Ground-state bootstrap of a triangle of quartic oscillators with a tail

On the whole of ℝ⁴, with ħ = 1, H = ½(p_x² + p_y² + p_z² + p_w²) + V and
  V = 0.1(x⁴ + y⁴ + z⁴ + w⁴) + 0.5[(x² − y²)² + (x² − z²)² + (y² − z²)² + (z² − w²)²] + x².
Bound the ground energy E₀ on both sides.

Bounds, including derived ones, are rounded outwards (lower ones down, upper ones up). Widths and growth factors come from the printed numbers, and keep two significant digits.

Expanded, V = 1.1x⁴ − x²y² − x²z² + 1.1y⁴ − y²z² + 1.6z⁴ − z²w² + 0.6w⁴ + x². The ground state is invariant under w → −w, z → −z, y → −y and x → −x. The partial derivatives of V are
  V_x = 4.4x³ − 2xy² − 2xz² + 2x
  V_y = −2x²y + 4.4y³ − 2yz²
  V_z = −2x²z − 2y²z + 6.4z³ − 2zw²
  V_w = −2z²w + 2.4w³
Stationarity, ⟨[H, O]⟩ = 0, gives
  O = xp_x: ⟨p_x²⟩ = 4.4⟨x⁴⟩ − 2⟨x²y²⟩ − 2⟨x²z²⟩ + 2⟨x²⟩
  O = yp_y: ⟨p_y²⟩ = −2⟨x²y²⟩ + 4.4⟨y⁴⟩ − 2⟨y²z²⟩
  O = zp_z: ⟨p_z²⟩ = −2⟨x²z²⟩ − 2⟨y²z²⟩ + 6.4⟨z⁴⟩ − 2⟨z²w²⟩
  O = wp_w: ⟨p_w²⟩ = −2⟨z²w²⟩ + 2.4⟨w⁴⟩
So E₀ = ⟨ε⟩, with ε = 3.3x⁴ − 3x²y² − 3x²z² + 3.3y⁴ − 3y²z² + 4.8z⁴ − 3z²w² + 1.8w⁴ + 2x².

Every state has ⟨O†O⟩ ≥ 0, and the ground state also has ⟨O†[H, O]⟩ ≥ 0, as O cannot lower its energy. For O = ∂_x + W, with a polynomial W, these are ⟨P⟩ ≥ 0 and ⟨N⟩ ≥ 0, where
  P = xV_x + W² − W_x, N = ½V_xx − 2WV_x + 0.5|∇W|², and likewise in the other variables.

From below:
  O = ∂_x + 1.2x: P₁ = 4.4x⁴ − 2x²y² − 2x²z² + 3.44x² − 1.2
  O = ∂_y + 0.8y: P₂ = −2x²y² + 4.4y⁴ − 2y²z² + 0.64y² − 0.8
  O = ∂_z + 0.8z: P₃ = −2x²z² − 2y²z² + 6.4z⁴ − 2z²w² + 0.64z² − 0.8
  O = ∂_w + 0.7w: P₄ = −2z²w² + 2.4w⁴ + 0.49w² − 0.7
  ε − 0.5P₁ − 0.5P₂ − 0.5P₃ − 0.5P₄ = 1.1x⁴ − x²y² − x²z² + 1.1y⁴ − y²z² + 1.6z⁴ − z²w² + 0.6w⁴ + 0.28x² − 0.32y² − 0.32z² − 0.245w² + 1.75
This equals 1.43 + vᵀGv, where the positive pivots of G's Gaussian elimination show that it is a sum of squares:
  v = (w², z², y², x², 1), G = [0.6, −0.5, 0, 0, −0.1225; −0.5, 1.6, −0.5, −0.5, −0.16; 0, −0.5, 1.1, −0.5, −0.16; 0, −0.5, −0.5, 1.1, 0.14; −0.1225, −0.16, −0.16, 0.14, 0.32], pivots ≈ 0.60, 1.2, 0.89, 0.32, 0.045
Hence E₀ ≥ 1.43.

From above:
  O = ∂_x + 3.7x: N₅ = −32.56x⁴ + 14.8x²y² + 14.8x²z² − 8.2x² − y² − z² + 7.845
  O = ∂_y + 4y: N₆ = 16x²y² − 35.2y⁴ + 16y²z² − x² + 6.6y² − z² + 8
  O = ∂_z + 4.9z: N₇ = 19.6x²z² + 19.6y²z² − 62.72z⁴ + 19.6z²w² − x² − y² + 9.6z² − w² + 12.005
  O = ∂_w + 3.1w: N₈ = 12.4z²w² − 14.88w⁴ − z² + 3.6w² + 4.805
  −ε − 0.18N₅ − 0.15N₆ − 0.12N₇ − 0.18N₈ = 2.5608x⁴ − 2.064x²y² − 2.016x²z² + 1.98y⁴ − 1.752y²z² + 2.7264z⁴ − 1.584z²w² + 0.8784w⁴ − 0.254x² − 0.69y² − 0.642z² − 0.528w² − 4.9176
This equals −6.8 + vᵀGv:
  v = (w², z², y², x², 1), G = [0.8784, −0.792, 0, 0, −0.264; −0.792, 2.7264, −0.876, −1.008, −0.321; 0, −0.876, 1.98, −1.032, −0.345; 0, −1.008, −1.032, 2.5608, −0.127; −0.264, −0.321, −0.345, −0.127, 1.8824], pivots ≈ 0.88, 2.0, 1.6, 0.70, 0.15
Hence E₀ ≤ 6.8.

Give weight 1 to x, y, z and w and weight 2 to each momentum. Both conditions, for all O up to a total weight, and stationarity, for products of two such O, form a semidefinite program in the moments. Its least and greatest ⟨H⟩ bound E₀, and its duals are checked exactly. The width between the bounds is relative to the zero-point energy, E₀ − min V ≈ 2.65.

constraints | free moments | lower | upper | width | seconds
⟨V⟩ with position moments only | 14 | 0 | none | — | 0.09
weight 2, without ⟨O†[H, O]⟩ ≥ 0 | 14 | 1.48 | none | — | 0.1
weight 2 (19 operators) | 14 | 1.48 | 6.64 | 1.9 | 0.2
weight 3 (55 operators) | 40 | 2.631 | 2.89 | 0.098 | 0.6
weight 4 (140 operators) | 93 | 2.64933 | 2.6572 | 0.0030 | 2
weight 5 (316 operators) | 205 | 2.649787 | 2.649860 | 2.8×10⁻⁵ | 23

Trial states give E₀ ≤ 2.664 (Hartree product) and E₀ ≤ 2.649799 (15 oscillator states a variable). The bootstrap's upper bound passes the first at weight 4.

With constraints left out at weight 4, each bound's distance from the opposite end of the best interval, [2.649787, 2.649799], grows by the factor in brackets:

restriction | lower | upper
no O above weight 2 mixes variables | 2.52 (×280) | 3.03 (×51)
no O above weight 2 mixes three variables | 2.64930 (×1.1) | 2.6582 (×1.1)
⟨O†[H, O]⟩ ≥ 0 only to weight 3, stationarity kept | 2.631 (×40) | 2.89 (×32)
no O of weight 4 acts on x | 2.6457 (×8.7) | 2.715 (×8.8)
no O of weight 4 acts on y | 2.6430 (×14) | 2.734 (×11)

The same constraints bound other means. The further columns are uncertified.

mean of | certified at weight 4 | a loose optimum at weight 2, without ⟨O†[H, O]⟩ ≥ 0 | Hartree product state
x² | [0.2583, 0.2596] | 0.43 | 0.26
y² | [0.3202, 0.3240] | 0.64 | 0.32
z² | [0.2989, 0.3038] | 0.66 | 0.30
w² | [0.3812, 0.3851] | 0.74 | 0.38
x²y² | [0.0883, 0.0905] | 0.28 | 0.082
z²w² | [0.1244, 0.1291] | 0.48 | 0.11
y²w² | [0.1224, 0.1271] | 0.47 | 0.12
x⁴ | [0.1840, 0.1856] | 0.19 | 0.18
p_x² | [0.9847, 0.9873] | 0.58 | 0.99

The covariance of x² and y² is in [0.0041, 0.0078], so they are correlated. O = w + 0.01y²w + 0.06z²w − 0.08w³ has zero mean, ⟨O[H, O]⟩ ≤ 0.4403 and ⟨O²⟩ ≥ 0.3393, so E₁ − E₀ ≤ 1.298 (diagonalization gives 1.283). The variance of y is at least 0.32, so the dipole sum rule makes its polarizability at least 4 × 0.32² ≥ 0.409.